Thermal correlation of the spin-½ Kitaev–Heisenberg model on the martini lattice at T = 8

The infinite martini lattice has sites A, B, C and D in each cell (x,y). With a bare letter meaning cell 0, the bonds of type 1 are the translates of A–B and C–D; those of type 2 are the translates of A–C and B–D(−1,0); those of type 3 are the translates of A–D(0,−1) and B–C. Each site has Pauli matrices X, Y, Z, and H is the sum of −2 XᵢXⱼ + YᵢYⱼ + ZᵢZⱼ over bonds of type 1, XᵢXⱼ − 2 YᵢYⱼ + ZᵢZⱼ over bonds of type 2 and XᵢXⱼ + YᵢYⱼ − 2 ZᵢZⱼ over bonds of type 3. Bound ⟨X₁X₂⟩, where spin 1 is on A and spin 2 is on B, in any equilibrium state at temperature T = 8 that has all of H's symmetries.

Bounds are rounded outwards (lower ones down, upper ones up), unless marked "about". Gaps come from the printed numbers.

In equilibrium no local operator a can lower the free energy, which gives the energy–entropy balance ⟨a†[H,a]⟩/T ≥ ⟨a†a⟩ ln(⟨a†a⟩/⟨aa†⟩). The right side is convex, and so at least its tangent (1 + t)⟨a†a⟩ − c⟨aa†⟩ whenever c ≥ eᵗ.

Number the nearby sites 3 = C, 4 = D(0,−1), 5 = D(−1,0). Then [H, X₁] = −2iZ₁Y₂ + 2iY₁Z₂ + 4iZ₁Y₃ + 2iY₁Z₃ − 2iZ₁Y₄ − 4iY₁Z₄ and [H, Z₁] = 4iY₁X₂ + 2iX₁Y₂ − 2iY₁X₃ − 4iX₁Y₃ − 2iY₁X₄ + 2iX₁Y₄, and so on. Symmetry, with complex conjugation, reduces the averages needed below to m₁ = ⟨X₁X₂⟩, m₂ = ⟨Z₁Z₂⟩, m₃ = ⟨Z₁Z₄⟩, m₄ = ⟨X₁X₄⟩, m₅ = ⟨Z₂Z₄⟩, m₆ = ⟨Y₂Y₄⟩ and m₇ = ⟨X₂X₄⟩. Each inequality is scaled to whole numbers.

For a lower bound:
a = −iY₂ + X₁Z₂ − iY₁ + Z₁X₂ has ⟨a†a⟩ = 4 − 4m₁ + 8m₂, ⟨aa†⟩ = 4 + 4m₁ and ⟨a†[H,a]⟩ = −24 + 32m₁ − 40m₂ + 16m₃ − 16m₄ + 16m₅ − 8m₆ + 8m₇, and with t = 0, c = 1 gives −3 + 12m₁ − 13m₂ + 2m₃ − 2m₄ + 2m₅ − m₆ + m₇ ≥ 0.
a = −iY₂ + X₁Z₂ + iY₁ − Z₁X₂ has ⟨a†a⟩ = 4 − 4m₁ − 8m₂, ⟨aa†⟩ = 4 + 4m₁ and ⟨a†[H,a]⟩ = −8 + 32m₁ − 8m₂ + 16m₃ − 16m₄ − 16m₅ + 8m₆ + 8m₇, and with t = 1/2, c = 5/3 gives −1 + 50m₁ + 33m₂ + 6m₃ − 6m₄ − 6m₅ + 3m₆ + 3m₇ ≥ 0.
The positive operator (1 + X₁X₄)(1 + Y₁Y₄) gives 1 − m₃ + 2m₄ ≥ 0.
Added with weights 5, 2, 11, these make −6 + 160m₁ + m₂ + 11m₃ − 2m₅ + m₆ + 11m₇ ≥ 0. As no m exceeds 1 in size, m₁ ≥ −1/8.

For an upper bound:
a = −iY₂ − X₁Z₂ + iY₁ + Z₁X₂ has ⟨a†a⟩ = 4 + 4m₁, ⟨aa†⟩ = 4 − 4m₁ − 8m₂ and ⟨a†[H,a]⟩ = 8 + 24m₁ − 24m₂ + 16m₃ − 16m₄ − 8m₇, and with t = 1, c = 11/4 gives 4 − 16m₁ − 25m₂ + 2m₃ − 2m₄ − m₇ ≥ 0.
a = −iY₂ − X₁Z₂ − iY₁ − Z₁X₂ has ⟨a†a⟩ = 4 + 4m₁, ⟨aa†⟩ = 4 − 4m₁ + 8m₂ and ⟨a†[H,a]⟩ = 24 + 40m₁ − 24m₂ + 16m₃ − 16m₄ − 8m₇, and with t = 3/2, c = 9/2 gives 11 − 23m₁ + 33m₂ + 2m₃ − 2m₄ − m₇ ≥ 0.
The positive operator (1 + X₂X₄)(1 − X₁X₄) gives 1 − m₁ − m₄ + m₇ ≥ 0.
The positive operator (1 + X₁X₄)(1 + Y₁Y₄) gives 1 − m₃ + 2m₄ ≥ 0.
Added with weights 8, 6, 14, 21, these make 133 − 280m₁ − 2m₂ + 7m₃ ≥ 0. As no m exceeds 1 in size, m₁ ≤ 71/140, about 0.507.

Imposing this for every a on k connected sites, at 12 equally spaced t up to ±1.1, with stationarity and positive density matrices on k + 1 sites, is a semidefinite program. Gaps are relative to a 14-site cluster's uncertified 0.22.
k | shapes of k sites | unknown averages | m₁ ≥ | m₁ ≤ | gap | time
1 | 2 | 4 | −1.000 | 1.000 | 909% | 0.09 s
2 | 2 | 9 | 0.051 | 0.430 | 172% | 0.2 s
3 | 3 | 87 | 0.123 | 0.311 | 85% | 2 s

At k = 3, the range is [−0.578, 0.578] without the balance inequalities, [0.108, 0.554] with only the negative t, [0.104, 0.311] with only the positive t, and [0.115, 0.322] with four t up to ±0.9. Leaving out stationarity gives [0.121, 0.312]. At other temperatures, with the t spaced to suit, it is [0.054, 0.070] at T = 32, [0.091, 0.150] at T = 16, [0.121, 0.493] at T = 4 and [0.115, 0.565] at T = 2.